Weighted cluster bounds for the Hubbard model of poly(isothianaphthene-1,3-diyl methine)

An infinite chain of C9H5S units is modelled by one π orbital on each of the sites A, B, C, D, F, G, L, M, O (carbon); E (sulfur). Each cell's bonds, with the far end's cell offset in brackets, are of seven types:
  α: A–B, C–D, with t = 2.6
  β: F–G, L–M, with t = 2.6
  γ: B–C, with t = 2.2
  δ: B–F, C–M, with t = 2.2
  ζ: D–O, O–A(1), with t = 2.2
  θ: G–L, with t = 2.2
  ι: A–E, D–E, with t = 1.7
Coordination numbers are 3 for A, B, C and D, and 2 for E, F, G, L, M and O.

  H = −Σ_bonds t T_ij + Σ_sites (U/2) q_i²,

with T_ij = Σ_σ (c†_iσ c_jσ + h.c.) and q_i = n_i − Z_i. Here U = 5; Z = 1 on A, B, C, D, F, G, L, M and O; Z = 2 on E. Energies are in eV. There are n = 11/10 electrons per site, or 11 per cell, and e is the ground-state energy per site. How well do clusters of 2 to 7 sites, and stars, bound e from below?

Bounds are rounded outwards (lower ones down, upper ones up), and levels are rounded down unless marked “about”. Unless stated otherwise, gaps and percentages come from the printed numbers.

Single bonds. Sharing each site's terms equally among its bonds writes H − μ Σ q_i, with μ = 4, as a sum of two-site operators h.
  α, 2 per cell (1 = A, 2 = B): h = −2.6 T_12 + (5/6)(q_1² + q_2²) − (4/3)(q_1 + q_2). Its lowest level, with two electrons, is −4.4331.
  β, 2 per cell (1 = F, 2 = G): h = −2.6 T_12 + 1.25(q_1² + q_2²) − 2(q_1 + q_2). Its lowest level, with two electrons, is −4.0982.
  γ, 1 per cell (1 = B, 2 = C): h = −2.2 T_12 + (5/6)(q_1² + q_2²) − (4/3)(q_1 + q_2). Its lowest level, with two electrons, is −3.6449.
  δ, 2 per cell (1 = B, 2 = F): h = −2.2 T_12 + (5/6) q_1² + 1.25 q_2² − (4/3) q_1 − 2 q_2. Its lowest level, with two electrons, is −3.5107.
  ζ, 2 per cell (1 = D, 2 = O): the same h as δ.
  θ, 1 per cell (1 = G, 2 = L): h = −2.2 T_12 + 1.25(q_1² + q_2²) − 2(q_1 + q_2). Its lowest level, with two electrons, is −3.3242.
  ι, 2 per cell (1 = A, 2 = E): h = −1.7 T_12 + (5/6) q_1² + 1.25 q_2² − (4/3) q_1 − 2 q_2. Its lowest level, with three electrons, is −0.8115.
A cell has ⟨Σ q_i⟩ = 0, so e ≥ [2 × (−4.4331) + 2 × (−4.0982) − 3.6449 + 2 × (−3.5107) + 2 × (−3.5107) − 3.3242 + 2 × (−0.8115)]/10 ≥ −3.9698.

Stars. Give each site its own terms and half of each of its bonds. Its neighbours then enter through a single orbital 2, with hopping ½√(Σt²).
  A and D: Σt² = 2.6² + 2.2² + 1.7², so h = −√3.6225 T_12 + 2.5 q_1², with lowest level −2.7566 at N = 2.
  B and C: Σt² = 2.6² + 2 × 2.2², so h = −√4.11 T_12 + 2.5 q_1², with lowest level −2.9930 at N = 2.
  E: Σt² = 2 × 1.7², so h = −√1.445 T_12 + 2.5 q_1², with lowest level −0.9169 at N = 2.
  F and M: Σt² = 2.6² + 2.2², so h = −√2.9 T_12 + 2.5 q_1², with lowest level 1.25 − 0.45√65 ≥ −2.3781 at N = 2.
  G and L: Σt² = 2.6² + 2.2², so h = −√2.9 T_12 + 2.5 q_1², with lowest level 1.25 − 0.45√65 ≥ −2.3781 at N = 2.
  O: Σt² = 2 × 2.2², so h = −√2.42 T_12 + 2.5 q_1², with lowest level −2.1030 at N = 2.
So e ≥ [2 × (−2.7566) + 2 × (−2.9930) − 0.9169 + 2 × (−2.3781) + 2 × (−2.3781) − 2.1030]/10 ≥ −2.4032.

Upper bounds come from trial states. Uncorrelated sites, filled at random so as to minimize just the on-site terms, have energy 0. A Hartree–Fock state with no appreciable local spins and about equal densities on equivalent sites gives e ≤ −1.8793. Matrix-product states of bond dimension 16, 40 and 100 give e ≤ −1.9458, −2.0058 and −2.0251. A gap is the distance from a lower bound to −2.0251, relative to the energy 2.0251 gained over the uncorrelated sites.

Anderson's clusters. Averaging a ground state over the lattice's symmetries keeps its energy and gives equivalent terms equal means. The equivalent sites are A ~ D, B ~ C, F ~ M and G ~ L. So if a cluster operator h has the same total coefficient, for each type of term, as one cell of H − μ Σ q_i, then 10e = ⟨h⟩, which is at least the lowest level λ of h over all sectors of particle number and Sᶻ. Each bound has its own best μ, and a cluster's means refer to a mixture of the lowest states of h with the right density. Several clusters (I, II, …) may share h, and then their λ add. In equal sharing, each of them counts once for every symmetric copy that it has per cell. The table gives the lower bound on e when each total is shared equally, and when the shares are optimized. Sites are named by position, so B1 is site B of cell 1.
row | sites | shape | bonds | largest sector | equal weights | optimized | gap | seconds
(a) | B0 F0 G0; A0 B0 C0; D0 E0 O0; F0 G0 L0 | path; path; path; path | 1β 1δ; 1α 1γ; 1ζ 1ι; 1β 1θ | 9 | −3.0197 | −2.8756 | 42% | 0.2
(b) | F0 G0 L0; D0 E0 O0; A0 B0 F0; B0 C0 F0 | path; path; path; path | 1β 1θ; 1ζ 1ι; 1α 1δ; 1γ 1δ | 9 | −3.0933 | −2.9307 | 45% | 0.2
(c) | A0 B0 C0 F0; C0 D0 E0 O0; B0 F0 G0 L0 | star; star; path | 1α 1γ 1δ; 1α 1ζ 1ι; 1β 1δ 1θ | 36 | −2.5403 | −2.3678 | 17% | 0.3
(d) | A0 B0 C0 F0 G0; C0 D0 E0 O0 A1; B0 F0 G0 L0 M0 | tree; tree; path | 1α 1β 1γ 1δ; 1α 2ζ 1ι; 2β 1δ 1θ | 100 | −2.5330 | −2.2795 | 13% | 0.8
(e) | B0 C0 D0 E0 M0 O0; B0 C0 F0 G0 L0 M0; A0 C0 D0 E0 O0 A1 | tree; 6-ring; tree | 1α 1γ 1δ 1ζ 1ι; 2β 1γ 2δ 1θ; 1α 2ζ 2ι | 400 | −2.4767 | −2.2309 | 10% | 2
(f) | B0 C0 D0 E0 L0 M0 O0; C0 D0 G0 L0 M0 O0 A1; A0 B0 C0 D0 E0 F0 G0 | tree; path; 5-ring, two dangling sites | 1α 1β 1γ 1δ 1ζ 1ι; 1α 1β 1δ 2ζ 1θ; 2α 1β 1γ 1δ 2ι | 1225 | −2.4884 | −2.2718 | 12% | 10
(g) | B0 C0 D0 E0 L0 M0 O0; C0 D0 G0 L0 M0 O0 A1; A0 B0 C0 D0 E0 F0 M0 | tree; path; 5-ring, two dangling sites | 1α 1β 1γ 1δ 1ζ 1ι; 1α 1β 1δ 2ζ 1θ; 2α 1γ 2δ 2ι | 1225 | −2.4597 | −2.2708 | 12% | 6
With equal weights (f) loses to some smaller cluster. Optimized, (c) with 4 sites beats every equal-weight row.

Number the sites as listed, from 1. Row (c) has bonds α 12, γ 23, δ 24 in I, α 12, ζ 24, ι 23 in II and β 23, δ 12, θ 34 in III. In its certificate, at μ = 0.48, h is the sum over rows of the coefficient times the average of the operators.
operators | equal share | mean at equal shares (uncertified) | optimized coefficient, rounded
T_ij on α bonds, total −5.2:
  I: T_12 | 1/2 | 1.20 | −2.25
  II: T_12 | 1/2 | 0.88 | −2.95
T_ij on δ bonds, total −4.4:
  I: T_24 | 1/2 | 0.96 | −2.4
  III: T_12 | 1/2 | 1.08 | −2
q_i² on A and D, total 5:
  I: q_1² | 1/2 | 0.22 | 0
  II: q_2² | 1/2 | 0.42 | 5
q_i² on B and C, total 5:
  I: q_2² | 1/4 | 0.42 | 4.99
  I: q_3² | 1/4 | 0.22 | 0
  II: q_1² | 1/4 | 0.17 | −0.38
  III: q_1² | 1/4 | 0.22 | 0.39
q_i² on F and M, total 5:
  I: q_4² | 1/2 | 0.15 | 0
  III: q_2² | 1/2 | 0.41 | 5
q_i² on G and L, total 5:
  III: q_3² | 1/2 | 0.40 | 4.5
  III: q_4² | 1/2 | 0.19 | 0.5
q_i on A and D, total −0.96:
  I: q_1 | 1/2 | 0.01 | 0
  II: q_2 | 1/2 | −0.003 | −0.96
q_i on B and C, total −0.96:
  I: q_2 | 1/4 | −0.01 | −0.29
  I: q_3 | 1/4 | −0.01 | 0
  II: q_1 | 1/4 | 0.04 | 0.03
  III: q_1 | 1/4 | −0.02 | −0.7
q_i on F and M, total −0.96:
  I: q_4 | 1/2 | 0.01 | 0
  III: q_2 | 1/2 | 0.01 | −0.96
q_i on G and L, total −0.96:
  III: q_3 | 1/2 | 0.003 | −0.36
  III: q_4 | 1/2 | 0.01 | −0.6
The terms that leave no choice add −2.2 T_23 on I; −4.4 T_24 − 3.4 T_23 + 2.5 q_3² + 2.5 q_4² − 0.48 q_3 − 0.48 q_4 on II; −5.2 T_23 − 2.2 T_34 on III.
With 0, 1, 2, … electrons the lowest levels are about 5.28, −2.12, −5.807, −5.807, −5.807, −5.807, −5.807, −2.25, 4.70 on I; 19.49, 7.65, −2.04, −6.45, −8.914, −8.917, −8.918, −3.11, 5.71 on II; 13.01, 1.93, −5.81, −7.54, −8.954, −8.85, −8.41, −1.97, 7.77 on III. The proved minima give e ≥ [−5.8069 − 8.9180 − 8.9540]/10 ≥ −2.3679. A separate certificate, not shown, has less rounded coefficients, and its own minima over all particle numbers give −2.3678. Equal weights let ⟨T_12⟩ in I exceed ⟨T_12⟩ in II by 0.32, and the optimum brings both to about 1.09.

Reweighting (c) gains 0.1725, or 33% of its gap at equal weights. By the unrounded bounds of separate runs, reweighting only q_i² gives 94% of that gain, only T_ij gives 4% and only q_i gives 1%. Reweighting all but q_i² gives 5%, all but T_ij gives 96% and all but q_i gives 97%.

The gap 0.3427 of (c) splits among the terms of H by the difference of their uncertified means:
term | coefficient per site | mean in the bound | in the best trial state | part of the gap
T_ij on α bonds | −0.52 | 1.0859 | 1.1228 | −0.0192
T_ij on γ bonds | −0.22 | 1.0604 | 0.9432 | 0.0258
T_ij on δ bonds | −0.44 | 1.1551 | 0.9337 | 0.0974
T_ij on ζ bonds | −0.44 | 1.4086 | 1.1123 | 0.1304
T_ij on θ bonds | −0.22 | 1.1696 | 0.9416 | 0.0502
T_ij on ι bonds | −0.34 | 0.7399 | 0.6437 | 0.0327
q_i² on A and D | 0.5 | 0.3840 | 0.3708 | −0.0066
q_i² on B and C | 0.5 | 0.3501 | 0.3864 | 0.0182
q_i² on E | 0.25 | 0.1534 | 0.2067 | 0.0133
Four smaller terms, not listed, make up 0.0005.

Result: −2.2309 ≤ e ≤ −2.0251 eV, a gap of 10%. The lower bound comes from row (e), by a separate certificate that is not shown. The best mean-field energy found, −1.8793, is too high by 0.1458 to 0.3516.